Cutting a C₁₄H₁₄ hydrocarbon with one hexagon into fragments: lower bounds in the Hubbard model

The molecule is C₁₄H₁₄, with the SMILES C=CC(=C)C=CC=Cc1ccccc1. Its 14 carbons, numbered in that order, have one π orbital each, and the 14 bonds are 1–2–3–4, 5–6–…–14, 3–5 and 9–14. The Hamiltonian is H = −Σ tᵢⱼhᵢⱼ + U Σ nᵢ↑nᵢ↓, where hᵢⱼ = Σσ (c†ᵢσ cⱼσ + h.c.) hops along a bond. The hopping tᵢⱼ is 1.1 on 1–2, 3–4, 5–6 and 7–8, 0.9 on 2–3, 3–5, 6–7 and 8–9, and 1 on the other bonds, with U = 12.

We bound E₀, the lowest energy of this finite lattice model with 14 π electrons, using interacting pieces of at most six atoms.

Bounds are rounded outwards (lower ones down, upper ones up). Gaps and percentages come from the printed numbers.

From above, the best determinant found, which breaks spin symmetry with |n↑ − n↓| up to 0.98, gives −2.329 and a matrix-product state of bond dimension 200 gives E₀ ≤ −3.308, with a hopping energy of −6.45. For a lower bound, put xᵢ = nᵢ − 1 and qᵢ = xᵢ²/2. Since Σxᵢ = 0, the on-site terms equal 12Σqᵢ. If H is cut into pieces, E₀ is at least the sum of their lowest eigenvalues, each taken over all electron numbers N and spins S (Anderson's bound).

Start with the stars (an atom and its neighbours). A piece that lies inside a larger one is dropped. Each term is shared equally among those of the 12 pieces that contain it. Like pieces share a row.

piece | how many | N, S | energy ≥
−1.1h₁₂ − 0.45h₂₃ + 12q₁ + 6q₂ + 4q₃ | 1 | 3, 1/2 | −0.55731
−0.45(h₂₃ + h₃₅) − 1.1h₃₄ + 6q₂ + 4(q₃ + q₅) + 12q₄ | 1 | 4, 1 | −0.67648
−0.45h₃₅ − 0.55h₅₆ + 4(q₃ + q₅ + q₆) | 3 | 3, 1/2 | −0.36274
−0.55h₇₈ − 0.45h₈₉ + 4(q₇ + q₈) + 3q₉ | 1 | 3, 1/2 | −0.37868
−0.45h₈₉ − 0.5(h₉,₁₀ + h₉,₁₄) + 4(q₈ + q₁₀ + q₁₄) + 3q₉ | 1 | 4, 1 | −0.49587
−(1/2)(h₉,₁₀ + h₁₀,₁₁) + 3q₉ + 4(q₁₀ + q₁₁) | 2 | 3, 1/2 | −0.37727
−(1/2)(h₁₀,₁₁ + h₁₁,₁₂) + 4(q₁₀ + q₁₁ + q₁₂) | 3 | 3, 1/2 | −0.35386

So E₀ ≥ −0.55731 − 0.67648 − 3×0.36274 − 0.37868 − 0.49587 − 2×0.37727 − 3×0.35386 = −5.01268. The pieces' ground states disagree: ⟨h₃₅⟩ is 0.34 in {2, 3, 4, 5} but 0.49 in {3, 5, 6} (the symmetry-averaged trial state has 0.24), and ⟨q₉⟩ is 0.019 in {7, 8, 9} but 0.058 in {8, 9, 10, 14} (the trial state has 0.022). Moving a little of a term to the piece where it contributes the higher energy raises the sum.

The next table tunes the shares, then adds a free-electron piece that spans the whole graph (its minimum is −Σ|one-electron levels|), and then lets overlapping pieces trade terms Sᵢ·Sⱼ, xᵢxⱼ and longer hops that cancel in the sum. A linking piece is a bond that those rings miss, with its neighbours if that makes at most six.

pieces | how many | atoms in each | equal | tuned | free piece | trades | gap/hopping energy | seconds
bonds | 14 | 2 | −8.581 | −8.479 | −8.479 | −8.479 | 80% | 2.4
stars | 12 | 3–4 | −5.013 | −3.789 | −3.789 | −3.755 | 6.9% | 5.9
connected triples | 16 | 3 | −5.380 | −4.074 | −4.074 | −4.053 | 12% | 5.5
hexagons with linking pieces | 7 | 4–6 | −4.198 | −3.444 | −3.444 | −3.412 | 1.6% | 15
connected sets of four | 19 | 4 | −5.008 | −3.591 | −3.591 | −3.534 | 3.5% | 23
bonds with all their neighbours | 12 | 4–5 | −4.668 | −3.525 | −3.525 | −3.488 | 2.8% | 12

For the hexagons with linking pieces, the three steps remove 85%, 0% and 4% of the equal shares' gap.

Here is a whole certificate on the hexagons with linking pieces, with the shares from the column “tuned” rounded. A piece's slack is its mean in the trial state less its bound.

piece | copies | N, S | energy ≥ | slack
−1.1h₁₂ − 0.69h₂₃ − 0.55h₃₄ − 0.26h₃₅ + 12q₁ + 12.01q₂ + 6.23q₃ + 5.82q₄ − 0.02q₅ | 1 | 4, 0 or 6, 0 | −0.685 | 0.004
−0.21h₂₃ − 0.55h₃₄ − 0.46h₃₅ − 0.26h₅₆ − 0.01q₂ + 5.79q₃ + 6.18q₄ + 5.9q₅ + 0.02q₆ | 1 | 4, 0 or 6, 0 | −0.360 | 0.010
−0.18h₃₅ − 0.53h₅₆ − 0.23h₆₇ − 0.02q₃ + 5.54q₅ + 5.82q₆ + 0.2q₇ | 1 | 4, 0 | −0.241 | 0.016
−0.31h₅₆ − 0.45h₆₇ − 0.27h₇₈ + 0.58q₅ + 5.95q₆ + 5.96q₇ − 0.11q₈ | 1 | 4, 0 | −0.270 | 0.019
−0.22h₆₇ − 0.51h₇₈ − 0.18h₈₉ + 0.21q₆ + 5.93q₇ + 5.09q₈ − 0.03q₉ | 1 | 3, 1/2 or 5, 1/2 | −0.233 | 0.017
−0.32h₇₈ − 0.72h₈₉ − 0.51(h₉,₁₀ + h₉,₁₄) − 0.09q₇ + 7.02q₈ + 12.32q₉ + 0.76(q₁₀ + q₁₄) | 1 | 5, 1/2 | −0.461 | 0.060
−0.49(h₉,₁₀ + h₉,₁₄) − (h₁₀,₁₁ + h₁₁,₁₂ + h₁₂,₁₃ + h₁₃,₁₄) − 0.29q₉ + 11.24(q₁₀ + q₁₄) + 12(q₁₁ + q₁₂ + q₁₃) | 1 | 6, 0 | −1.200 | 0.015

So E₀ ≥ −0.685 − 0.360 − 0.241 − 0.270 − 0.233 − 0.461 − 1.200 = −3.450. The slacks add up to 0.141, which is this certificate's gap up to rounding, and 43% of that lies in the piece on {7, 8, 9, 10, 14}. The best entry in the table of all the cuts gives −3.412 ≤ E₀ ≤ −3.308.